Raising a lower bound with batches of operators: 4 electrons in 6 orbitals of triplet cyanonitrene with its N1–C–N3 angle at 160°

Triplet cyanonitrene (CN₂, SMILES N#C[N], with its heavy atoms numbered from the left), with its N1–C–N3 angle set to 160°. It lies in the yz plane. Bond lengths in Å: N1–C, C–N3 1.21. We keep 4 electrons in 6 localized ROHF/cc-pVDZ orbitals of the triplet, and freeze the other 16. Filled in the mean field: 1 = π(N1–C–N3). Half filled: 2 = px(N1) − px(N3), 3 = p(N1) − p(N3). Empty: 4 = π*(N1–C–N3), 5 = outer π(N1–C–N3), 6 = outer p(N1) − p(N3). Outer orbitals lie beyond the valence shells.

Let a_p and b_p remove an up and a down electron from orbital p, and E_pq = a_p†a_q + b_p†b_q. Then H = Σ h_pq E_pq + ½ Σ (pq|rs) (E_pq E_rs − δ_qr E_ps) is defined by these rounded integrals, with h_pq = h_qp and (pq|rs) = (qp|rs) = (rs|pq). Any others are set to zero. That can drop small repulsion integrals, apart from their mean field, which we add to h. With that and the rounding, this H is only a model of the active space. Energies are in millihartree.
h11 = −1772, h22 = −1663, h33 = −1571, h44 = −1275, h55 = −608, h66 = −426, h14 = 18, h15 = 191, h36 = 174, h45 = −19
(11|11) = 452, (11|22) = 391, (11|33) = 416, (11|44) = 469, (11|55) = 375, (11|66) = 352, (22|22) = 454, (22|33) = 420, (22|44) = 412, (22|55) = 343, (22|66) = 358, (33|33) = 456, (33|44) = 436, (33|55) = 362, (33|66) = 382, (44|44) = 509, (44|55) = 389, (44|66) = 367, (55|55) = 336, (55|66) = 325, (66|66) = 345
(13|13) = 139, (14|14) = 101, (15|15) = 49, (16|16) = 32, (23|23) = 18, (34|34) = 121, (35|35) = 38, (36|36) = 63, (45|45) = 41, (46|46) = 47, (56|56) = 106
(11|14) = −39, (11|15) = −77, (11|36) = −66, (22|14) = 34, (22|15) = −65, (22|36) = −82, (22|45) = −27, (33|14) = 47, (33|15) = −70, (33|36) = −92, (33|45) = −34, (44|14) = −39, (44|15) = −95, (44|36) = −83, (55|14) = −14, (55|15) = −48, (55|36) = −46, (66|14) = 35, (66|15) = −44, (66|36) = −61, (66|45) = −26
(13|16) = −38, (13|34) = 121, (13|35) = −42, (13|46) = −63, (13|56) = 113, (14|36) = −31, (14|45) = −51, (15|36) = 44, (16|34) = −42, (16|35) = 35, (16|46) = 35, (16|56) = −24, (34|35) = −42, (34|46) = −63, (34|56) = 101, (35|46) = 38, (35|56) = −26, (36|45) = 29, (46|56) = −49

E₀ is the lowest energy of this finite-basis H for 4 electrons with total spin 1. ⟨H⟩ is linear in the moments γ_pq = ⟨E_pq⟩ and Γ(pq|rs) = ⟨E_pq E_rs⟩ − δ_qr γ_ps, the spin-free one- and two-electron reduced density matrices (RDMs). As H is real, we can take the state to be real, with γ_pq = γ_qp and Γ(pq|rs) = Γ(rs|pq) = Γ(qp|sr). Minimizing ⟨H⟩ over all values of the moments that meet a chosen set of necessary conditions is a semidefinite program, and gives a lower bound (the variational 2-RDM method, or bootstrap).

Our operators are the excitations E_pq, the triplet excitations M_pq = √6 b_p†a_q, the singlet pairs S_pq = b_q a_p + b_p a_q, the triplet pairs T_pq = √6 a_q a_p, the hole pairs S† and T†, and c_p = √2 a_p and c†. The square roots only clear fractions. Averaging a state over all directions of its spin leaves γ and Γ unchanged, so we always do so, for trial states too. Then γ and Γ determine the averages of our operators' products.

The N-representability conditions that we impose are:
- Sum rules, two for the number of electrons and one for the total spin: Σ γ_pp = 4, Σ_r Γ(pq|rr) = 3γ_pq and Σ Γ(pq|qp) = −4.
- Box bounds: 0 ≤ γ_pp ≤ 2, 0 ≤ Γ(pp|qq) ≤ 4, and any other γ is within ±1 and Γ within ±2.
- ⟨A†A⟩ ≥ 0 for each single operator A above.
- The square O†O has ⟨O†O⟩ ≥ 0 for every real combination O of the operators in a chosen basis, so that their moment matrix ⟨A†B⟩ is positive semidefinite. It has a block for each type of operator, and the constant 1 counts as type E. Complete blocks give the P (S, T), Q (S†, T†) and G (E, M) conditions.

This H is small enough to diagonalize, so we do that first. To make a trial state, we take the main kets of the exact lowest state, and optimize and round their amplitudes. This trial state, which we don't normalize, gives an upper bound. In its kets, pq creates the singlet pair a_p†b_q† + a_q†b_p†, pp creates a_p†b_p†, and a lone p creates a_p†.
ψ = 200|11 2 3⟩ − 22|44 2 3⟩ − 17|13 2 4⟩ − 16|34 1 2⟩ − 5|33 2 6⟩ + 4|13 2 5⟩ − 4|55 2 3⟩ + 3|46 1 2⟩ − 3|56 1 2⟩ − 2|66 2 3⟩
Its energy is U ≈ −4496.129, and its correlation energy, counted from its first ket, is 47. The orbitals hold 1.93, 1.00, 1.00, 0.06, 0.00 and 0.00 electrons, each rounded separately. By the gap we mean U minus the lower bound, and by a gain or loss a rise or fall of the lower bound. We also solve with complete blocks beforehand, and use that bound and E₀ to judge our progress and decide when to stop.

We start from the 78 operators that come nearest to annihilating ψ, and add 12 by a quick search that, after each solve, takes the candidate with the highest estimated gain per operator. That gives this basis:
Block E: all but the constant, E11, E21, E22, E33, E42, E51, E52, E53, E54, E61, E62, E63 and E64
Block M: all but M14, M21, M22, M23, M31, M32, M33, M41, M42, M52, M53, M54, M62 and M63
Block S: all but S11, S12 and S23
Block S†: S11†, S12†, S13†, S14†, S15†, S16†, S22†, S23†, S33†
Block T: all but T12, T13, T14, T23, T24 and T34
Block T†: T12†, T13†, T14†, T15†, T16†
Block c: c4, c5, c6
Block c†: c1†
The bound is then −4538.3.

For a large molecule, one solve for each operator is too slow, so here we add batches of up to 6. A candidate is an operator or small group that would give its block a negative eigenvalue at the minimizer, and its square is that of the lowest eigenvector. In each round we shortlist up to 80 candidates, by cheap estimates that use ψ. Choices are made before rounding, and ties or very near ties are broken arbitrarily. Gains, losses and computed bounds follow from the rounded gaps, so a very small gain or loss shows as zero. Moments, matrix entries, weights and other diagnostics are each rounded from unrounded values, so they can disagree in the last digits, or show as zero when small. Numbers are computed in floating point unless they are called proved. Proved bounds are rounded outwards, and the windows between them come from the printed numbers, as do percentages. By the minimizer we mean the optimal moments, taken near their analytic centre if they aren't unique.

If a square averages to −v at the minimizer, forcing it up to zero should raise the bound by about kv²/2, where k is its stiffness. A new operator often gains more than that, since it allows other squares too. One extra solve gives the stiffness of every square: 1/k = gᵀ(∇²Φ)⁻¹g, where g is the gradient of that average with respect to the independent moments, and Φ = −μ Σ log det is the interior-point solver's barrier, summed over the blocks and scalar inequalities, at the central path's point with μ = gap/200.

Candidates can overlap, if they push the minimizer the same way. With C_ij = g_iᵀ(∇²Φ)⁻¹g_j, the overlap of two is C_ij/√(C_ii C_jj), and a batch's joint estimate is the maximum of w·v − wᵀCw/2 over weights w ≥ 0. We fill batches in several ways: by violation per operator, by estimate per operator, by whatever adds most to the joint estimate per operator, and by estimate within each of the two most promising blocks, if that gives a full batch that is new. To offset the factors √6, we divide the violations in blocks M, T and T† by 3 before comparing them. We then solve again for each batch and keep the best. The gains of single candidates and pairs are shown only for comparison, and the pairs are mostly those with the lowest and highest overlaps.

The dual solution is a certificate: it writes ⟨H⟩ as the bound plus nonnegative terms, such as weighted squares. A term's slack is its value in ψ, so the slacks add up to the gap and show where the bound, or ψ, falls short. In a tight certificate, an operator's square can therefore have a large weight only if the operator nearly annihilates ψ. A certificate's split into squares isn't unique, so squares that we quote in different places can come from different splits.

Round 1. The gap is 42.2.
Slack in each block or other part of the certificate, leaving out any that rounds to zero: single operators 7.2, E 20.1, M 7.7, S 4.7, S† 2.3, T 0.2.
Terms with most slack, taking at most one from each block: the square of E14 + 0.29 E41 + 0.23 E45 − 0.18 E44 + … with weight 168 has 11; the square of T14 with weight 70 has 5; the square of M15 − 0.33 M36 + 0.28 M66 + 0.25 M44 + … with weight 103 has 3.1.
The off-diagonal moments that lower the minimizer's energy most, relative to ψ, are Γ(14|14) = −0.56 (−0.21 in ψ; coefficient 101 in ⟨H⟩, counting every term with this moment), Γ(15|36) = −0.29 (−0.01 in ψ; coefficient 88 in ⟨H⟩) and Γ(15|22) = 0.10 (−0.02 in ψ; coefficient −130 in ⟨H⟩).
The candidates in any of the batches:
add | lowest eigenvector of the enlarged matrix | eigenvalue −v | eigenvector's square in ψ | k | kv²/2 | gain
1 | 0.8 E14 + 0.3 E15 + 0.3 E41 + 0.06 + … | −0.0032 | 0.061 | 12000 | 0.1 | 0.3
E22, E33 | 0.5 E15 − 0.5 E22 + 0.5 E33 − 0.4 E14 + … | −0.21 | 0.012 | 38 | 0.8 | 5.7
E51 | 0.8 E36 + 0.4 E15 + 0.3 E14 + 0.2 E51 + … | −0.057 | 0.061 | 880 | 1.4 | 4.6
E62 | E32 − 0.021 E62 | −0.00043 | 0.027 | 2000 | <0.1 | 0.0
E64 | 0.6 E13 + 0.5 E34 + 0.3 E65 − 0.2 E64 + … | −0.0050 | 0.0092 | 13000 | 0.2 | 1.1
M14, M41 | 0.9 M14 + 0.3 M11 − 0.3 M41 + 0.1 M15 + … | −0.47 | 0.24 | 68 | 7.5 | 13.6
M31 | 0.9 M16 − 0.2 M34 + 0.1 M65 + 0.08 M31 + … | −0.013 | 0.015 | 750 | 0.1 | 0.5
M33 | 0.7 M15 + 0.4 M44 + 0.4 M36 + 0.08 M33 + … | −0.018 | 0.064 | 2400 | 0.4 | 1.0
M53 | M16 + 0.2 M13 − 0.1 M53 − 0.1 M56 + … | −0.048 | 0.049 | 830 | 1.0 | 2.9
M63 | 0.9 M15 + 0.4 M66 + 0.2 M44 + 0.04 M63 + … | −0.0045 | 0.031 | 6900 | 0.1 | 0.3
S11 | 0.9 S44 + 0.3 S11 + 0.2 S55 + 0.2 S45 + … | −0.35 | 0.12 | 190 | 12 | 18.7
S44† | 0.9 S11† − 0.4 S14† + 0.3 S44† + 0.05 S15† + … | −0.26 | 0.11 | 140 | 4.7 | 9.1
T34 | 0.8 T35 − 0.6 T34 + 0.2 T46 − 0.09 T56 + … | −0.075 | 0.024 | 360 | 1.0 | 3.1
Some pairs of them:
one | other | overlap | gain from both
1 | E64 | −0.05 | 1.3
1 | S11 | −0.47 | 18.8
E51 | M53 | 0.80 | 4.8
M14, M41 | S11 | 0.83 | 19.5
The batches:
filled by | candidates | sum of estimates | joint estimate | gain
most violated | S11; S44†; E22, E33; M14, M41 | 25.0 | 12 | 26.2
highest estimates | S11; S44†; M14, M41; E51; T34 | 26.6 | 14 | 27.1
best joint estimate | S11; 1; E64; E51; E62; M31 | 13.8 | 20 | 22.2
block M only | M14, M41; M53; M33; M63; M31 | 9.1 | 9.2 | 24.5
We keep E51, M14, M41, S11, S44† and T34. The new certificate has E51 in the square of E36 + 0.52 E15 + 0.44 E45 + 0.06 E51 + …, with weight 160, and its cross terms with E51 supply 18 of the coefficient 88 of Γ(15|36) in ⟨H⟩.

Round 2. The gap is 15.12.
Terms with most slack: the square of S44 + 0.96 S15 − 0.88 S36 + 0.76 S66 + … with weight 47 has 2.4; the square of E13 + 0.82 E34 − 0.77 E35 − 0.55 E16 + … with weight 156 has 1.9.
The candidates in any of the batches:
add | eigenvector | −v | in ψ | k | kv²/2 | gain
1 | 0.7 E15 − 0.5 E14 + 0.5 E36 + 0.08 + … | −0.0056 | 0.0068 | 19000 | 0.30 | 0.80
E11 | 0.7 E15 − 0.6 E14 + 0.4 E36 + 0.04 E11 + … | −0.0061 | 0.0073 | 19000 | 0.35 | 0.94
E11, E22 | 0.7 E15 − 0.5 E22 − 0.3 E14 + 0.3 E11 + … | −0.039 | 0.0052 | 370 | 0.28 | 1.65
E22, E33 | 0.7 E15 + 0.5 E33 − 0.5 E22 − 0.2 E14 + … | −0.071 | 0.0055 | 160 | 0.40 | 1.67
E33 | 0.8 E15 − 0.4 E14 + 0.3 E36 + 0.1 E33 + … | −0.014 | 0.015 | 2800 | 0.27 | 1.27
E53 | 0.9 E13 + 0.3 E43 − 0.1 E53 − 0.1 E56 + … | −0.020 | 0.015 | 3800 | 0.76 | 1.62
E61 | 0.6 E34 + 0.5 E13 + 0.3 E56 − 0.021 E61 + … | −0.00037 | 0.0032 | 120000 | 0.01 | 0.07
E63 | 0.7 E36 + 0.6 E15 + 0.2 E66 + 0.04 E63 + … | −0.00094 | 0.0029 | 67000 | 0.03 | 0.12
M22 | 0.6 M36 − 0.6 M15 − 0.3 M45 + 0.021 M22 + … | −0.0013 | 0.013 | 16 | <0.01 | 0.00
M31 | 0.9 M35 − 0.4 M34 + 0.2 M46 + 0.09 M31 + … | −0.012 | 0.011 | 970 | 0.07 | 0.29
M33 | 0.9 M14 − 0.4 M15 − 0.2 M44 − 0.2 M33 + … | −0.070 | 0.016 | 1100 | 2.7 | 3.66
M53 | 0.6 M16 − 0.6 M46 + 0.4 M35 − 0.03 M53 + … | −0.00081 | 0.0040 | 13000 | <0.01 | 0.01
M54 | 0.8 M45 + 0.3 M36 + 0.3 M15 + 0.2 M54 + … | −0.0025 | 0.010 | 7000 | 0.02 | 0.11
M63 | 0.7 M36 − 0.6 M55 − 0.4 M66 − 0.004 M63 + … | −0.000032 | 0.0044 | 36000 | <0.01 | 0.01
T13 | 0.8 T35 − 0.6 T34 − 0.2 T56 − 0.1 T13 + … | −0.057 | 0.028 | 810 | 1.3 | 2.04
Some pairs of them:
one | other | overlap | gain from both
1 | E11 | 0.97 | 1.14
E22, E33 | M31 | −0.53 | 3.00
E33 | T13 | 0.74 | 2.30
E53 | E61 | −0.05 | 1.80
The batches:
filled by | candidates | sum of estimates | joint estimate | gain
most violated | E22, E33; M33; E53; T13; E11 | 5.51 | 4.1 | 7.49
highest estimates | M33; T13; E53; E11; 1; E33 | 5.68 | 3.7 | 7.49
best joint estimate | M33; T13; E61; E11, E22; E63 | 4.32 | 5.3 | 8.09
block M only | M33; M31; M54; M53; M63; M22 | 2.79 | 2.8 | 4.80
We keep E11, E22, E61, E63, M33 and T13. The sum E11 + E44 counts the electrons in π(N1–C–N3) and π*(N1–C–N3) together, and that number fluctuates much less than its parts: its variance is 0.0054 in ψ, against 0.086 for E11 alone. The new certificate has E11 in the square of E22 − 0.7 E36 − 0.59 E44 − 0.51 E11 + 0.43 E14 + 0.06 E41 + …, with weight 35, and its cross terms with E11 supply −17 of the coefficient −78 of Γ(11|14) in ⟨H⟩.

Round 3. The gap is 7.03.
Slack by part: single operators 1.1, E 2.5, M 1.9, S 1.0, S† 0.2, T 0.3.
Off the diagonal, the energy is lowered most by γ36 = −0.019 (−0.004 in ψ; coefficient 348 in ⟨H⟩), γ15 = −0.031 (−0.019 in ψ; coefficient 382 in ⟨H⟩) and Γ(14|14) = −0.25 (−0.21 in ψ; coefficient 101 in ⟨H⟩).
The candidates in any of the batches:
add | eigenvector | −v | in ψ | k | kv²/2 | gain
1 | 0.7 E15 + 0.4 E36 − 0.3 E22 + 0.5 + … | −0.00033 | 0.00078 | 48000 | <0.01 | 0.01
E53 | 0.7 E13 + 0.5 E34 − 0.3 E35 − 0.04 E53 + … | −0.0013 | 0.0024 | 120000 | 0.10 | 0.29
E64 | 0.5 E35 + 0.5 E13 + 0.4 E34 − 0.2 E64 + … | −0.0018 | 0.0027 | 54000 | 0.09 | 0.24
M22 | 0.9 M14 − 0.4 M15 − 0.3 M44 + 0.07 M22 + … | −0.014 | 0.023 | 0.28 | <0.01 | 0.00
M31 | 0.7 M35 + 0.5 M16 + 0.3 M46 + 0.06 M31 + … | −0.0044 | 0.0022 | 12000 | 0.12 | 0.23
M54 | 0.7 M45 + 0.6 M36 − 0.3 M66 + 0.2 M54 + … | −0.0038 | 0.0035 | 11000 | 0.08 | 0.15
M63 | 0.7 M14 − 0.6 M15 − 0.2 M36 + 0.03 M63 + … | −0.0021 | 0.0049 | 58000 | 0.13 | 0.16
S23 | 0.7 S23 − 0.7 S26 | −0.0015 | 0.017 | 1700 | <0.01 | 0.01
S36† | 0.8 S33† + 0.6 S11† − 0.2 S14† − 0.07 S36† + … | −0.0044 | 0.0052 | 5900 | 0.06 | 0.12
T14 | 0.8 T36 − 0.5 T14 − 0.3 T15 + 0.1 T45 | −0.015 | 0.010 | 3900 | 0.44 | 0.69
Some pairs of them:
one | other | overlap | gain from both
1 | M22 | 0.00 | 0.01
1 | M31 | −0.36 | 0.32
E64 | M54 | 0.29 | 0.33
E64 | T14 | 0.25 | 0.75
The batches:
filled by | candidates | sum of estimates | joint estimate | gain
most violated | T14; M22; S36†; E64; S23; M31 | 0.71 | 0.60 | 1.08
highest estimates | T14; M63; M31; E53; E64; M54 | 0.96 | 0.79 | 1.50
best joint estimate | T14; M31; M63; 1; M54; E53 | 0.87 | 0.84 | 1.61
We keep the constant, E53, M31, M54, M63 and T14.

With 18 operators added, the bound is −4501.55 and the gap is 5.42. We stop here, because little is left to gain in this way.

To judge what completing one block would gain, we can add up kv²/2 over the negative eigenvectors that it would have at the last minimizer:
block | lowest eigenvalue | Σ kv²/2 | gain
E | −0.00058 | 0.02 | 0.08
M | −0.013 | 0.05 | 0.19
S | −0.00050 | <0.01 | 0.00
S† | −0.0044 | 0.10 | 0.18
T | −0.00034 | <0.01 | 0.00
T† | 0.022 | 0 | 0.00
Completing every block, which gives all of P, Q and G, would leave a gap of 4.68. Adding the T1 and T2 conditions as well, ⟨O†O + OO†⟩ ≥ 0 for every cubic O, would leave 0.557.

The sum-of-squares certificate for the conditions that we chose, rounded to rational numbers and verified in exact arithmetic, proves E₀ ≥ −4501.55. These are some of its main squares:
weight | operator | slack
207 | S14 − 0.25 S44 − 0.15 S45 + 0.05 S15 + … | 0.1
191 | S56 − 0.55 S35 − 0.54 S46 − 0.38 S16 + … | 0.01
145 | E13 + 0.95 E34 + 0.54 E56 − 0.41 E46 + … | 0.8
139 | M36 − 0.48 M66 + 0.32 M45 − 0.31 M55 + … | 0.3
105 | M14 + 0.18 M45 − 0.16 M33 − 0.16 M44 + … | 0.9
58 | M35 + 0.8 M46 − 0.66 M56 + 0.66 M16 + … | 0.2
Since S14 takes an electron from the nearly empty π*(N1–C–N3), it nearly annihilates ψ, and its square averages to only 0.0002 there.
Since S56 takes an electron from the nearly empty orbital 6, it nearly annihilates ψ, and its square averages to only 0.0009 there.
To see why M14 and M33 go together, note that M14|13 2 4⟩ = −M33|11 2 3⟩ and M14|34 1 2⟩ = −M33|11 2 3⟩. In ψ, |13 2 4⟩, |34 1 2⟩ and |11 2 3⟩ have amplitudes −17, −16 and 200, so they cancel in M14 − 0.17 M33. Its square averages to 0.056 in ψ, against 0.15 for M14 alone.

With the trial state, we have proved −4501.55 ≤ E₀ ≤ −4496.12, a window of 5.43, or 12% of ψ's correlation energy. Our earlier diagonalization gave E₀ ≈ −4496.61, so the lower bound is off by 4.94 and the upper by 0.49.